A lower bound from an effective Hamiltonian: one C–S σ bond and one Si=C bond of the molecule [SiH2]=CS

The molecule CH₄SSi (SMILES [SiH2]=CS). Bond lengths in Å: Si–C 1.76; C–S 1.78. We keep 6 electrons in 6 localized RHF/6-31G* orbitals, and freeze the other 34. Filled in the mean field: 1 = σ(C–S), 2 = σ(Si–C), 3 = π(Si–C). Empty: 4 = π*(Si–C), 5 = σ*(C–S), 6 = σ*(Si–C).
H = Σ h_pq E_pq + ½ Σ (pq|rs) (E_pq E_rs − δ_qr E_ps), where E_pq = a†_p↑ a_q↑ + a†_p↓ a_q↓. It is defined by these rounded integrals, in millihartree, with h_pq = h_qp and (pq|rs) = (qp|rs) = (rs|pq). Any others are small, and are set to zero.
h11 = −2751, h22 = −2877, h33 = −2151, h44 = −1903, h55 = −1947, h66 = −1803, h12 = −155, h15 = −382, h16 = 11, h25 = −18, h26 = 340, h34 = 429, h56 = 12
(11|11) = 629, (11|22) = 378, (11|33) = 335, (11|44) = 332, (11|55) = 536, (11|66) = 325, (22|22) = 634, (22|33) = 428, (22|44) = 399, (22|55) = 380, (22|66) = 496, (33|33) = 375, (33|44) = 360, (33|55) = 325, (33|66) = 371, (44|44) = 369, (44|55) = 327, (44|66) = 368, (55|55) = 513, (55|66) = 328, (66|66) = 441
(12|12) = 16, (13|13) = 16, (14|14) = 15, (15|15) = 127, (16|16) = 11, (23|23) = 57, (24|24) = 20, (25|25) = 22, (26|26) = 102, (34|34) = 108, (35|35) = 11, (36|36) = 22, (45|45) = 16, (46|46) = 26, (56|56) = 15
(11|12) = 28, (11|15) = 41, (11|16) = 11, (11|25) = 30, (11|26) = −85, (11|34) = −119, (11|56) = 6, (22|12) = 9, (22|15) = 107, (22|16) = −14, (22|25) = −15, (22|26) = −89, (22|34) = −80, (22|56) = 9, (33|12) = 8, (33|15) = 77, (33|16) = −5, (33|25) = −5, (33|26) = −43, (33|34) = −60, (33|56) = 7, (44|12) = 8, (44|15) = 79, (44|16) = −3, (44|25) = −3, (44|26) = −44, (44|34) = −51, (44|56) = 9, (55|12) = 19, (55|15) = 47, (55|16) = 11, (55|25) = 20, (55|26) = −94, (55|34) = −118, (55|56) = 12, (66|12) = 4, (66|15) = 89, (66|16) = −9, (66|25) = −13, (66|26) = −55, (66|34) = −42, (66|56) = 10
(12|15) = 12, (12|16) = −7, (12|25) = 16, (12|26) = −11, (12|34) = −10, (12|56) = −10, (13|14) = −14, (13|23) = 11, (13|24) = −9, (13|35) = 11, (13|36) = −4, (13|45) = −14, (13|46) = 5, (14|23) = −14, (14|24) = 8, (14|35) = −11, (14|36) = 2, (14|45) = 14, (14|46) = −8, (15|16) = −2, (15|26) = −44, (15|34) = −47, (15|56) = 8, (16|25) = −7, (16|26) = −5, (16|34) = −8, (16|56) = 11, (23|24) = −15, (23|35) = 7, (23|36) = 3, (23|45) = −12, (23|46) = 34, (24|35) = −6, (24|36) = 18, (24|45) = 8, (24|46) = −8, (25|26) = −2, (25|34) = −5, (25|56) = −14, (26|34) = 78, (26|56) = −11, (34|56) = −10, (35|36) = −4, (35|45) = −12, (35|46) = 3, (36|45) = 2, (36|46) = 2, (45|46) = −6

The aim is a lower bound on the lowest singlet level of one symmetry from a small matrix. The search is for the few configurations that have to be treated exactly. The exact low levels and their states were computed first, by diagonalization. No proof relies on them, but they were used to pose the problem, and help to choose the symmetry, where to start, which bounds to try or keep and when to stop. A ket such as |22ud00⟩ is the normalized, spin-adapted configuration with those occupations n1, n2, …, where u and d are single electrons that raise and lower the running spin by ½ (Condon–Shortley phases, creators in orbital order). Numbers are shown rounded, so 0.00 need not be exactly zero, and bounds are rounded outwards. Any number whose inputs aren't all shown comes from unrounded values, and a list of the lowest or largest may stop within a tie.

Setting up
Every term of H conserves the parity of n3 + n4. E₁ ≤ E₂ ≤ … are the levels of H on the 95 singlet configurations of 6 electrons with n3 + n4 even.
Measure energies from ⟨222000|H|222000⟩ = 2h11 + 2h22 + 2h33 + (11|11) + (22|22) + (33|33) + 4(11|22) + 4(11|33) + 4(22|33) − 2(12|12) − 2(13|13) − 2(23|23) = −2·2751 − 2·2877 − 2·2151 + 629 + 634 + 375 + 4·378 + 4·335 + 4·428 − 2·16 − 2·16 − 2·57 = −9534. The mean field of |222000⟩, F_pq = h_pq + Σ_r n_r [(pq|rr) − ½(pr|rq)], has F11 = −728, F22 = −704, F33 = −323, F44 = 136, F55 = 375, F66 = 446, F12 = −113 and F56 = 64, with the rest at most 2 in size.
The lowest diagonal energies:
  |222000⟩ at 0
  ⟨22ud00|H|22ud00⟩ = F44 − F33 − (33|44) + 2(34|34) = 136 + 323 − 360 + 2·108 = 315 (π → π*)
  ⟨220200|H|220200⟩ = 2F44 − 2F33 + (33|33) + (44|44) − 4(33|44) + 2(34|34) = 2·136 + 2·323 + 375 + 369 − 4·360 + 2·108 = 438 (π² → π*²)
  ⟨2u20d0|H|2u20d0⟩ = F55 − F22 − (22|55) + 2(25|25) = 375 + 704 − 380 + 2·22 = 743 (σ(Si–C) → σ*(C–S))

Round 1
Gershgorin's theorem, with positive weights w, comes from a square (w_g c_f ± w_f c_g)² in the amplitudes of each two coupled configurations. Outside a chosen model space, it puts H above the diagonal matrix G_f = H_ff − R_f/w_f, with R_f = Σ |H_fg| w_g over the others outside. If the model space has m configurations, then by min-max level m + 1 is at least the lowest row G_f.
Take |222000⟩ as the model space. To reach a target t, start at w = 1 and keep raising each weight to the first whole number above R_f/(H_ff − t).
Take the target t = 0.2 H_ff − 120, the best for the fold below of ten that were tried, each raised by bisection as far as limited weights allow. 21 rows fall short, the worst needing 1020/372 = 2.7 for |22ud00⟩, 871/470 = 1.9 for |220200⟩ and 1652/979 = 1.7 for |2uud0d⟩. The weights settle at 34 for |22ud00⟩; 20 for |2u200d⟩; 19 for |220200⟩; 18 for |u220d0⟩; 17 for |2uud0d⟩; 15 for |u2udd0⟩; 14 for |2u020d⟩; 2 to 13 for 87 more. For example:
  |22ud00⟩: 315 − (122·20 to |2u200d⟩ + 138·14 to |2u020d⟩ + 8018 to 31 others)/34 = −49
Let i and j run over a model space, and on the span of the other configurations let H be at least a diagonal matrix with entries b_f > e. Completing the square in their amplitudes folds them into the effective Hamiltonian M_ij = H_ij − Σ_f H_if H_fj/(b_f − e) (Löwdin's partitioning). As H − e has no more negative eigenvalues than M − e, and M falls as e rises, level k is at least the lesser of e and M's k-th eigenvalue.
Fold into |222000⟩, with b_f = 0.2 H_ff − 120 and e = −232. This e is a round value near the best one, which was found numerically. The largest terms:
  |220200⟩: coupling 108; H_ff = 438, b_f − e = 200
  |2uud0d⟩: coupling 104; H_ff = 1074, b_f − e = 327
  |2udu0d⟩: coupling −96; H_ff = 988, b_f − e = 310
  |022020⟩: coupling 127; H_ff = 1458, b_f − e = 404
Then:
  M11 = 0 − 108²/200 − 127²/404 − 104²/327 − … = −233.04
So E₁ ≥ −233.1.
A configuration with the coupling v to M's eigenvector costs the bound v²/(b_f − e), against a second-order estimate of v²/(H_ff − e). Moving it into the model space should save about the difference, but moving in a low configuration may instead raise every b_f.
Candidates:
  |22ud00⟩: H_ff = 315, v = 0, cost 0, estimate 0
  |220200⟩: H_ff = 438, v = 108, cost 58, estimate 17
  |2u200d⟩: H_ff = 858, v = −1.4, cost 0.007, estimate 0.002
  |022020⟩: H_ff = 1458, v = 127, cost 40, estimate 9.5
Moving in each one, with a new scan of the targets for each:
  |22ud00⟩, with t = 0.2 H_ff − 30: E₁ ≥ −198
  |220200⟩, with t = 0.3 H_ff − 200: E₁ ≥ −183
  |2u200d⟩, with t = 10: E₁ ≥ −208
  |022020⟩, with t = 0.2 H_ff − 110: E₁ ≥ −209

Round 2
Take |222000⟩ and |220200⟩ as the model space.
Take the target t = 0.3 H_ff − 200. 23 rows fall short, the worst needing 1007/420.5 = 2.4 for |22ud00⟩, 1239/775 = 1.6 for |u220d0⟩ and 1326/801 = 1.7 for |2u200d⟩. The weights settle at 34 for |22ud00⟩; 23 for |2u200d⟩; 21 for |u220d0⟩; 17 for |2uud0d⟩; 16 for |u2200d⟩, |u2udd0⟩ and |2u020d⟩; 2 to 15 for 86 more. For example:
  |22ud00⟩: 315 − (122·23 to |2u200d⟩ + 138·16 to |2u020d⟩ + 9272 to 30 others)/34 = −105
Fold into |222000⟩ and |220200⟩, with b_f = 0.3 H_ff − 200 and e = −183. The largest terms:
  |2uud0d⟩: couplings 104, 135; H_ff = 1074, b_f − e = 305
  |2udu0d⟩: couplings −96, −10; H_ff = 988, b_f − e = 279
  |u2udd0⟩: couplings −62, −81; H_ff = 1030.5, b_f − e = 292
  |022020⟩: couplings 127, 0; H_ff = 1458, b_f − e = 420
  |020220⟩: couplings 0, 127; H_ff = 1904, b_f − e = 554
Then:
  M11 = 0 − 127²/420 − 104²/305 − 96²/279 − … = −180.0
  M22 = 438 − 135²/305 − 127²/554 − 81²/292 − … = 273.0
  M12 = 108 − 104·135/305 − 62·81/292 − 58·19/233 + … = 28.4
M's lower triangle:
  |222000⟩: −180.0
  |220200⟩: 28.4, 273.0
Its eigenvalues are −181.8 and 274.8. So E₁ ≥ −183.
The eigenvector for E₁ is (1.00, −0.06). Candidates:
  |22ud00⟩: H_ff = 315, v = −0.79, cost 0.008, estimate 0.001
  |2u200d⟩: H_ff = 858, v = −1.4, cost 0.008, estimate 0.002
  |2uud0d⟩: H_ff = 1074, v = 95, cost 30, estimate 7.2
  |2udu0d⟩: H_ff = 988, v = −95, cost 32, estimate 7.7
  |022020⟩: H_ff = 1458, v = 127, cost 38, estimate 9.8
Moving in each pair, with a new scan of the targets for each:
  |22ud00⟩ and |2u200d⟩, with t = 0.2 H_ff + 50: E₁ ≥ −148
  |22ud00⟩ and |2uud0d⟩, with t = 0.2 H_ff + 60: E₁ ≥ −131
  |22ud00⟩ and |2udu0d⟩, with t = 0.2 H_ff + 50: E₁ ≥ −132
  |22ud00⟩ and |022020⟩, with t = 0.2 H_ff + 30: E₁ ≥ −130
  |2u200d⟩ and |2uud0d⟩, with t = 0.4 H_ff − 220: E₁ ≥ −139
  |2u200d⟩ and |2udu0d⟩, with t = 0.4 H_ff − 240: E₁ ≥ −140
  |2u200d⟩ and |022020⟩, with t = 0.3 H_ff − 130: E₁ ≥ −141
  |2uud0d⟩ and |2udu0d⟩, with t = −40: E₁ ≥ −114
  |2uud0d⟩ and |022020⟩, with t = −40: E₁ ≥ −112
  |2udu0d⟩ and |022020⟩, with t = −50: E₁ ≥ −127

Round 3
Take |222000⟩, |220200⟩, |2uud0d⟩ and |022020⟩ as the model space.
Take the target t = −40. 12 rows fall short, the worst needing 996/355 = 2.8 for |22ud00⟩, 1231/861 = 1.4 for |u220d0⟩ and 1300/898 = 1.4 for |2u200d⟩. The weights settle at 8 for |22ud00⟩; 5 for |2u200d⟩; 4 for |u220d0⟩; 2 to 3 for 39 more; 1 elsewhere. For example:
  |22ud00⟩: 315 − (122·5 to |2u200d⟩ + 138·3 to |2u020d⟩ + 1804 to 29 others)/8 = −38.5
Fold into |222000⟩, |220200⟩, |2uud0d⟩ and |022020⟩, with b_f = G_f and e = −112. The largest terms:
  |2udu0d⟩: couplings −96, −10, −145, 0; H_ff = 988, b_f − e = 403
  |200202⟩: couplings 0, 102, 104, 0; H_ff = 2055, b_f − e = 167
  |u2udd0⟩: couplings −62, −81, −56, −81; H_ff = 1030.5, b_f − e = 238
  |u2ud0d⟩: couplings −17, −14, 102.5, 0; H_ff = 1140, b_f − e = 116
  |020220⟩: couplings 0, 127, 0, 108; H_ff = 1904, b_f − e = 559
  |0uud2d⟩: couplings 0, 0, 127, 104; H_ff = 2540, b_f − e = 550
Then:
  M11 = 0 − 96²/403 − 62²/238 − 102²/670 − … = −90.9
  M22 = 438 − 102²/167 − 127²/559 − 81²/238 − … = 289.0
  M33 = 1074 − 102.5²/116 − 104²/167 − 145²/403 − … = 711.7
  M44 = 1458 − 146²/617 − 81²/238 − 108²/559 − … = 1298.2
  M23 = 135.1 − 102·104/167 − 81·56/238 + 14·102.5/116 + … = 50.8
M's lower triangle:
  |222000⟩: −90.9
  |220200⟩: 73.8, 289.0
  |2uud0d⟩: 30.1, 50.8, 711.7
  |022020⟩: 84.2, −55.6, −60.9, 1298.2
Its eigenvalues are −111.6, 294.5, 712.9 and 1312.2. So E₁ ≥ −112.

A trial state for E₁
Let ψ be the normalized lowest state in a trial space of selected configurations, with the mean μ (an upper bound), the residual r = (H − μ)ψ and the variance σ² = |r|². Select |222000⟩, |220200⟩, |2uud0d⟩ and |022020⟩. Then μ = −40.17 and σ² = 28200. Here ψ = 0.97|222000⟩ − 0.20|220200⟩ − 0.08|022020⟩ − 0.07|2uud0d⟩.

Result
So E₁ lies in [−112, −40.1], a window of 71.9. Diagonalization gives E₁ = −61.1 and E₂ = 247 (computed).